Bounding H² instead of H: the Majorana–Hubbard model on a graph of six sites and seven bonds

The γᵢ are Hermitian, with γᵢγⱼ + γⱼγᵢ = 2δᵢⱼ, and act on 8 states, of both fermion parities. A string is a Hermitian product such as iγ₁γ₂, and squares to 1. Enclose the lowest eigenvalue E₀ of
  (a) H = 3iγ₁γ₂ − 2iγ₁γ₃ + 3iγ₂γ₄ − 2iγ₃γ₄ − 2iγ₃γ₅ + iγ₄γ₅ + iγ₅γ₆ − 2γ₁γ₂γ₃γ₄
  (b) H = −iγ₁γ₂ − 2iγ₁γ₃ − 2iγ₂γ₄ + 3iγ₃γ₄ − 2iγ₃γ₅ − 2iγ₄γ₅ − 2iγ₅γ₆ − 2γ₁γ₂γ₃γ₄

Bounds are rounded outwards (lower ones down, upper ones up). Percentages come from the rounded numbers as printed.

(a) A sum Σ aP of mutually anticommuting strings squares to Σ a², so it is at least −√(Σ a²). Splitting the terms into such groups,
  3iγ₁γ₂ + 3iγ₂γ₄ ≥ −√(9 + 9) = −3√2
  −2iγ₁γ₃ − 2iγ₃γ₄ − 2iγ₃γ₅ ≥ −√(4 + 4 + 4) = −2√3
  −2γ₁γ₂γ₃γ₄ + iγ₄γ₅ ≥ −√(4 + 1) = −√5
  iγ₅γ₆ ≥ −1
and E₀ ≥ −1 − 3√2 − 2√3 − √5 ≥ −10.9429.

In H², only commuting pairs leave cross terms:
  2(3iγ₁γ₂)(−2iγ₃γ₄) = 12γ₁γ₂γ₃γ₄
  2(3iγ₁γ₂)(−2iγ₃γ₅) = 12γ₁γ₂γ₃γ₅
  2(3iγ₁γ₂)(iγ₄γ₅) = −6γ₁γ₂γ₄γ₅
  2(3iγ₁γ₂)(iγ₅γ₆) = −6γ₁γ₂γ₅γ₆
  2(3iγ₁γ₂)(−2γ₁γ₂γ₃γ₄) = 12iγ₃γ₄
  2(−2iγ₁γ₃)(3iγ₂γ₄) = −12γ₁γ₂γ₃γ₄
  2(−2iγ₁γ₃)(iγ₄γ₅) = 4γ₁γ₃γ₄γ₅
  2(−2iγ₁γ₃)(iγ₅γ₆) = 4γ₁γ₃γ₅γ₆
  2(−2iγ₁γ₃)(−2γ₁γ₂γ₃γ₄) = 8iγ₂γ₄
  2(3iγ₂γ₄)(−2iγ₃γ₅) = −12γ₂γ₃γ₄γ₅
  2(3iγ₂γ₄)(iγ₅γ₆) = −6γ₂γ₄γ₅γ₆
  2(3iγ₂γ₄)(−2γ₁γ₂γ₃γ₄) = −12iγ₁γ₃
  2(−2iγ₃γ₄)(iγ₅γ₆) = 4γ₃γ₄γ₅γ₆
  2(−2iγ₃γ₄)(−2γ₁γ₂γ₃γ₄) = −8iγ₁γ₂
  2(iγ₅γ₆)(−2γ₁γ₂γ₃γ₄) = −4iγ₁γ₂γ₃γ₄γ₅γ₆
So H² = 36 + 12γ₁γ₂γ₃γ₅ − 6γ₁γ₂γ₄γ₅ − 6γ₁γ₂γ₅γ₆ + 12iγ₃γ₄ + 4γ₁γ₃γ₄γ₅ + 4γ₁γ₃γ₅γ₆ + 8iγ₂γ₄ − 12γ₂γ₃γ₄γ₅ − 6γ₂γ₄γ₅γ₆ − 12iγ₁γ₃ + 4γ₃γ₄γ₅γ₆ − 8iγ₁γ₂ − 4iγ₁γ₂γ₃γ₄γ₅γ₆. Shifting H cancels iγ₁γ₃: (H − 3)² = 45 + 12γ₁γ₂γ₃γ₄ + 12γ₁γ₂γ₃γ₅ − 6γ₁γ₂γ₄γ₅ − 6γ₁γ₂γ₅γ₆ + 24iγ₃γ₄ − 26iγ₁γ₂ + 4γ₁γ₃γ₄γ₅ + 4γ₁γ₃γ₅γ₆ − 10iγ₂γ₄ − 12γ₂γ₃γ₄γ₅ − 6γ₂γ₄γ₅γ₆ − 6iγ₄γ₅ + 12iγ₃γ₅ + 4γ₃γ₄γ₅γ₆ − 4iγ₁γ₂γ₃γ₄γ₅γ₆ − 6iγ₅γ₆.

Grouping again,
  −26iγ₁γ₂ − 12γ₂γ₃γ₄γ₅ − 6γ₂γ₄γ₅γ₆ ≤ √(676 + 144 + 36) = 2√214
  −10iγ₂γ₄ + 24iγ₃γ₄ + 12γ₁γ₂γ₃γ₅ − 6iγ₄γ₅ ≤ √(100 + 576 + 144 + 36) = 2√214
  12γ₁γ₂γ₃γ₄ + 12iγ₃γ₅ − 6γ₁γ₂γ₄γ₅ ≤ √(144 + 144 + 36) = 18
  4γ₁γ₃γ₄γ₅ − 6iγ₅γ₆ ≤ √(16 + 36) = 2√13
  −6γ₁γ₂γ₅γ₆ + 4γ₁γ₃γ₅γ₆ ≤ √(36 + 16) = 2√13
  4γ₃γ₄γ₅γ₆ − 4iγ₁γ₂γ₃γ₄γ₅γ₆ ≤ 8 (term by term)
Thus (H − 3)² ≤ 71 + 4√13 + 4√214 and E₀ ≥ −8.9974.

For an upper bound, start from the state with iγ₁γ₃ = iγ₂γ₄ = iγ₅γ₆ = −1. With c = cos θ and s = sin θ, U = exp(iθG/2) has U†PU = cP + i·sPG if P anticommutes with G. Apply U in turn for
  G = iγ₁γ₄, c₁ = 3/5, s₁ = 4/5
  G = iγ₃γ₆, c₂ = 15/17, s₂ = −8/17
  G = iγ₂γ₃, c₃ = 12/13, s₃ = −5/13
Only products of the fixed strings have nonzero means in the starting state, so ⟨iγ₁γ₂⟩ = −s₁c₃ + c₁c₂s₃ = −1041/1105, ⟨iγ₁γ₃⟩ = −c₁c₂c₃ − s₁s₃ = −40/221, ⟨iγ₂γ₄⟩ = −c₁c₃ − s₁c₂s₃ = −24/85, ⟨iγ₃γ₄⟩ = s₁c₂c₃ − c₁s₃ = 15/17, ⟨iγ₃γ₅⟩ = −s₂c₃ = 96/221, ⟨iγ₄γ₅⟩ = 0, ⟨iγ₅γ₆⟩ = −c₂ = −15/17, ⟨γ₁γ₂γ₃γ₄⟩ = c₂ = 15/17. This gives ⟨H⟩ = 3·(−1041/1105) − 2·(−40/221) + 3·(−24/85) − 2·(15/17) − 2·(96/221) − 15/17 − 2·(15/17) = −9494/1105 ≤ −8.5918.

Hence −8.9974 ≤ E₀ ≤ −8.5918, a gap of 4.7% of the trial energy's depth below the spectrum's mean (at 0). Numerically (uncertified) E₀ ≈ −8.7018, so the lower bound has 73% of the slack.

(b) Grouping the terms,
  −iγ₁γ₂ − 2iγ₁γ₃ ≥ −√(1 + 4) = −√5
  −2iγ₂γ₄ + 3iγ₃γ₄ − 2iγ₄γ₅ ≥ −√(4 + 9 + 4) = −√17
  −2iγ₃γ₅ − 2iγ₅γ₆ ≥ −√(4 + 4) = −2√2
  −2γ₁γ₂γ₃γ₄ ≥ −2
and E₀ ≥ −2 − 2√2 − √5 − √17 ≥ −11.1877.

The cross terms are
  2(−iγ₁γ₂)(3iγ₃γ₄) = 6γ₁γ₂γ₃γ₄
  2(−iγ₁γ₂)(−2iγ₃γ₅) = −4γ₁γ₂γ₃γ₅
  2(−iγ₁γ₂)(−2iγ₄γ₅) = −4γ₁γ₂γ₄γ₅
  2(−iγ₁γ₂)(−2iγ₅γ₆) = −4γ₁γ₂γ₅γ₆
  2(−iγ₁γ₂)(−2γ₁γ₂γ₃γ₄) = −4iγ₃γ₄
  2(−2iγ₁γ₃)(−2iγ₂γ₄) = 8γ₁γ₂γ₃γ₄
  2(−2iγ₁γ₃)(−2iγ₄γ₅) = −8γ₁γ₃γ₄γ₅
  2(−2iγ₁γ₃)(−2iγ₅γ₆) = −8γ₁γ₃γ₅γ₆
  2(−2iγ₁γ₃)(−2γ₁γ₂γ₃γ₄) = 8iγ₂γ₄
  2(−2iγ₂γ₄)(−2iγ₃γ₅) = 8γ₂γ₃γ₄γ₅
  2(−2iγ₂γ₄)(−2iγ₅γ₆) = −8γ₂γ₄γ₅γ₆
  2(−2iγ₂γ₄)(−2γ₁γ₂γ₃γ₄) = 8iγ₁γ₃
  2(3iγ₃γ₄)(−2iγ₅γ₆) = 12γ₃γ₄γ₅γ₆
  2(3iγ₃γ₄)(−2γ₁γ₂γ₃γ₄) = 12iγ₁γ₂
  2(−2iγ₅γ₆)(−2γ₁γ₂γ₃γ₄) = 8iγ₁γ₂γ₃γ₄γ₅γ₆
So H² = 34 + 14γ₁γ₂γ₃γ₄ − 4γ₁γ₂γ₃γ₅ − 4γ₁γ₂γ₄γ₅ − 4γ₁γ₂γ₅γ₆ − 4iγ₃γ₄ − 8γ₁γ₃γ₄γ₅ − 8γ₁γ₃γ₅γ₆ + 8iγ₂γ₄ + 8γ₂γ₃γ₄γ₅ − 8γ₂γ₄γ₅γ₆ + 8iγ₁γ₃ + 12γ₃γ₄γ₅γ₆ + 12iγ₁γ₂ + 8iγ₁γ₂γ₃γ₄γ₅γ₆.

Grouping again,
  12iγ₁γ₂ + 8iγ₁γ₃ ≤ √(144 + 64) = 4√13
  8iγ₂γ₄ + 12γ₃γ₄γ₅γ₆ ≤ √(64 + 144) = 4√13
  −4iγ₃γ₄ − 8γ₂γ₄γ₅γ₆ ≤ √(16 + 64) = 4√5
  14γ₁γ₂γ₃γ₄ − 4γ₁γ₂γ₃γ₅ − 4γ₁γ₂γ₄γ₅ − 8γ₁γ₃γ₄γ₅ + 8γ₂γ₃γ₄γ₅ ≤ √(196 + 16 + 16 + 64 + 64) = 2√89
  −4γ₁γ₂γ₅γ₆ − 8γ₁γ₃γ₅γ₆ ≤ √(16 + 64) = 4√5
  8iγ₁γ₂γ₃γ₄γ₅γ₆ ≤ 8
Thus H² ≤ 42 + 8√5 + 8√13 + 2√89 and E₀ ≥ −10.3731.

For an upper bound, start from the state with iγ₁γ₂ = iγ₅γ₆ = 1, iγ₃γ₄ = −1. Apply U in turn for
  G = iγ₁γ₄, c₁ = 21/29, s₁ = −20/29
  G = iγ₄γ₆, c₂ = 24/25, s₂ = 7/25
  G = iγ₃γ₆, c₃ = 24/25, s₃ = 7/25
Then ⟨iγ₁γ₂⟩ = c₁ = 21/29, ⟨iγ₁γ₃⟩ = −s₁c₃ = 96/145, ⟨iγ₂γ₄⟩ = −s₁c₂ = 96/145, ⟨iγ₃γ₄⟩ = −c₁c₂c₃ = −12096/18125, ⟨iγ₃γ₅⟩ = c₂s₃ = 168/625, ⟨iγ₄γ₅⟩ = s₂ = 7/25, ⟨iγ₅γ₆⟩ = ⟨γ₁γ₂γ₃γ₄⟩ = c₂c₃ = 576/625. This gives ⟨H⟩ = −21/29 − 2·(96/145) − 2·(96/145) + 3·(−12096/18125) − 2·(168/625) − 2·(7/25) − 2·(576/625) − 2·(576/625) ≤ −10.1585.

Hence −10.3731 ≤ E₀ ≤ −10.1585, a gap of 2.1% of the trial energy's depth below the spectrum's mean (at 0). Numerically E₀ ≈ −10.1755, so the lower bound has 92% of the slack.